Where are the electrons of Ra⁺?

The radium ion Ra⁺ has 87 electrons and a fixed nucleus, with H = Σᵢ(−½∇ᵢ² − 88/rᵢ) + W (continuum, nonrelativistic, atomic units), where W sums 1/rᵢⱼ over 3741 pairs. Let n count the electrons within R of the nucleus. Bound ⟨n⟩ in an exact ground state, of energy E, for R = 0.023, 0.078, 0.21, 0.61 and 3.3 bohr.

Bounds are rounded outwards (lower ones down, upper ones up). The gap and percentages come from the printed numbers.

The Hartree–Fock determinant [Rn] 6d ²D gives E ≤ −23094. So for any number t, a lower bound L on H + tn gives, in the ground state, t⟨n⟩ ≥ L − E ≥ L + 23094. Smearing the 87 electrons to Gaussians of width s lowers their repulsion, and their difference from a screening charge (charges q shaped like exp(−r²/a²)) has a positive Coulomb energy. Dropping that square gives Onsager's inequality W ≥ Σᵢu(rᵢ) − D, with u(r) = maxₛ[Σq erf(r/√(a² + s²))/r − 1/(√(2π)s)] and D = ΣΣqq′/√(π(a² + a′²)). That leaves independent electrons, whose lowest levels we add up. At t = 0, (q, a) = (4, 0.025), (15.7, 0.093), (38, 0.29), (27.7, 0.97) gives D ≤ 8955.86 (the unrounded sum of self-energies near 255, 1057, 1986, 316 and cross terms near 736, 589, 129, 2210, 504, 1173). At a few radii, with one term for each Gaussian and the smeared electron's self-energy last, adding the terms as rounded:

r | best s | u(r) | screened charge 88 − ru
0.01 | 0.012 | 156 + 188 + 148 + 32 − 33 = 491 | 83.1
0.03 | 0.017 | 112 + 181 + 147 + 32 − 23 = 449 | 74.5
0.1 | 0.036 | 39.9 + 132.5 + 141.2 + 32.1 − 11.1 = 334.6 | 54.5
0.3 | 0.085 | 13.3 + 52.3 + 106.4 + 31.1 − 4.7 = 198.4 | 28.5
1 | 0.31 | 4.00 + 15.70 + 37.97 + 23.13 − 1.29 = 79.51 | 8.5
3 | 1.2 | 1.33 + 5.23 + 12.66 + 9.18 − 0.33 = 28.07 | 3.8
10 | 4.2 | 0.400 + 1.569 + 3.797 + 2.767 − 0.095 = 8.438 | 3.6

Lower bounds on the filled levels of −½∇² − 88/r + u are 1s² −3395.87, 2s² −588.35, 2p⁶ −570.13, 3s² −147.46, 3p⁶ −138.21, 3d¹⁰ −120.51, 4s² −36.96, 4p⁶ −32.68, 4d¹⁰ −24.61, 4f¹⁴ −13.41, 5s² −8.37, 5p⁶ −6.72, 5d¹⁰ −3.84, 6s² −1.72, 6p⁶ −1.31, 6d −0.76, so E ≥ −14529.86 − 8955.86 ≥ −23486. That gap, 392 or 1.7% of the upper bound's size, gets divided by t, so t can't be small, while a large t distorts the atom.

The term tn is a barrier of radius R for t > 0, which bounds the count from below, and a well for t < 0, which bounds it from above. The screening is refitted each time. The table has the best t tried from a round series, and, if that gives information, a smaller and a larger one.

R | t | L | count
0.023 | 1000 | −21585 | ≥ 1.5
0.023 | 2000 | −19939 | ≥ 1.5
0.023 | 5000 | −17037 | ≥ 1.2
0.023 | −700 | −24977 | ≤ 2.7
0.023 | −1500 | −26875 | ≤ 2.6
0.023 | −3000 | −31224 | ≤ 2.8
0.078 | 150 | −22046 | ≥ 6.9
0.078 | 300 | −20740 | ≥ 7.8
0.078 | 700 | −18094 | ≥ 7.1
0.078 | −150 | −25073 | ≤ 13.2
0.078 | −300 | −26834 | ≤ 12.5
0.078 | −700 | −32523 | ≤ 13.5
0.21 | 50 | −22117 | ≥ 19.5
0.21 | 100 | −20857 | ≥ 22.3
0.21 | 200 | −18843 | ≥ 21.2
0.21 | −50 | −24980 | ≤ 37.8
0.21 | −100 | −26651 | ≤ 35.6
0.21 | −200 | −30540 | ≤ 37.3
0.61 | 20 | −22320 | ≥ 38.7
0.61 | 50 | −20863 | ≥ 44.6
0.61 | 100 | −19166 | ≥ 39.2
0.61 | −20 | −24745 | ≤ 82.6
0.61 | −50 | −26918 | ≤ 76.5
0.61 | −100 | −31070 | ≤ 79.8
3.3 | 20 | −22023 | ≥ 53.5
3.3 | 50 | −20278 | ≥ 56.3
3.3 | 100 | −18085 | ≥ 50.0
3.3 | −700 | −84385 | ≤ 87.6 (no information)

For the barrier of height 50 and radius 0.61, (q, a) = (3.2, 0.022), (12.5, 0.077), (19.2, 0.2), (49.8, 0.91) gives D ≤ 7114.29 and, per electron, the lower bounds 1s² −3384.34, 2s² −578.41, 2p⁶ −560.16, 3s² −134.73, 3p⁶ −125.92, 3d¹⁰ −109.27, 4s² −16.54, 4p⁶ −13.44, 4d¹⁰ −8.65, 5s² −8.65, 5p⁶ −6.41, 4f¹⁴ −3.74, 6s² −2.07, 5d¹⁰ −2.06, 6p⁶ −1.63, 7s −0.89, so H + tn ≥ −13747.89 − 7114.29 ≥ −20863. Hence ⟨n⟩ ≥ (−20863 + 23094)/50 ≥ 44.6. Keeping the screening of t = 0 would give only 34.2.

For the well of depth 50 and radius 0.61, (q, a) = (3.2, 0.022), (14.3, 0.081), (18.5, 0.23), (51, 0.41) gives D ≤ 11128.06 and, per electron, the lower bounds 1s² −3407.14, 2s² −601.89, 2p⁶ −583.34, 3s² −164.96, 3p⁶ −155.47, 3d¹⁰ −137.03, 4s² −59.97, 4p⁶ −55.52, 4d¹⁰ −47.02, 4f¹⁴ −35.13, 5s² −13.40, 5p⁶ −11.18, 5d¹⁰ −7.42, 5g⁹ −6.18, so H + tn ≥ −15789.92 − 11128.06 ≥ −26918. Hence ⟨n⟩ ≤ (−26918 + 23094)/(−50) ≤ 76.5. Keeping the screening of t = 0 would give only 81.0.

Taking the best rows, and that the count lies between 0 and 87:

R | subshells with ⟨r⟩ < R | determinant's count | certified count | enclosed charge 88 − ⟨n⟩
0.023 | 1s | 2.0 | 1.5 to 2.6 | 85.4 to 86.5
0.078 | 1s 2s 2p | 10.0 | 7.8 to 12.5 | 75.5 to 80.2
0.21 | 1s 2s 2p 3s 3p 3d | 28.1 | 22.3 to 35.6 | 52.4 to 65.7
0.61 | 1s 2s 2p 3s 3p 3d 4s 4p 4d 4f | 60.1 | 44.6 to 76.5 | 11.5 to 43.4
3.3 | 1s 2s 2p 3s 3p 3d 4s 4p 4d 4f 5s 5p 5d 6s 6p | 86.0 | 56.3 to 87.0 | 1.0 to 31.7

The intervals span 55%, 47%, 47%, 53% and 36% of the determinant's counts. On average at most 30.7 electrons lie beyond 3.3 bohr.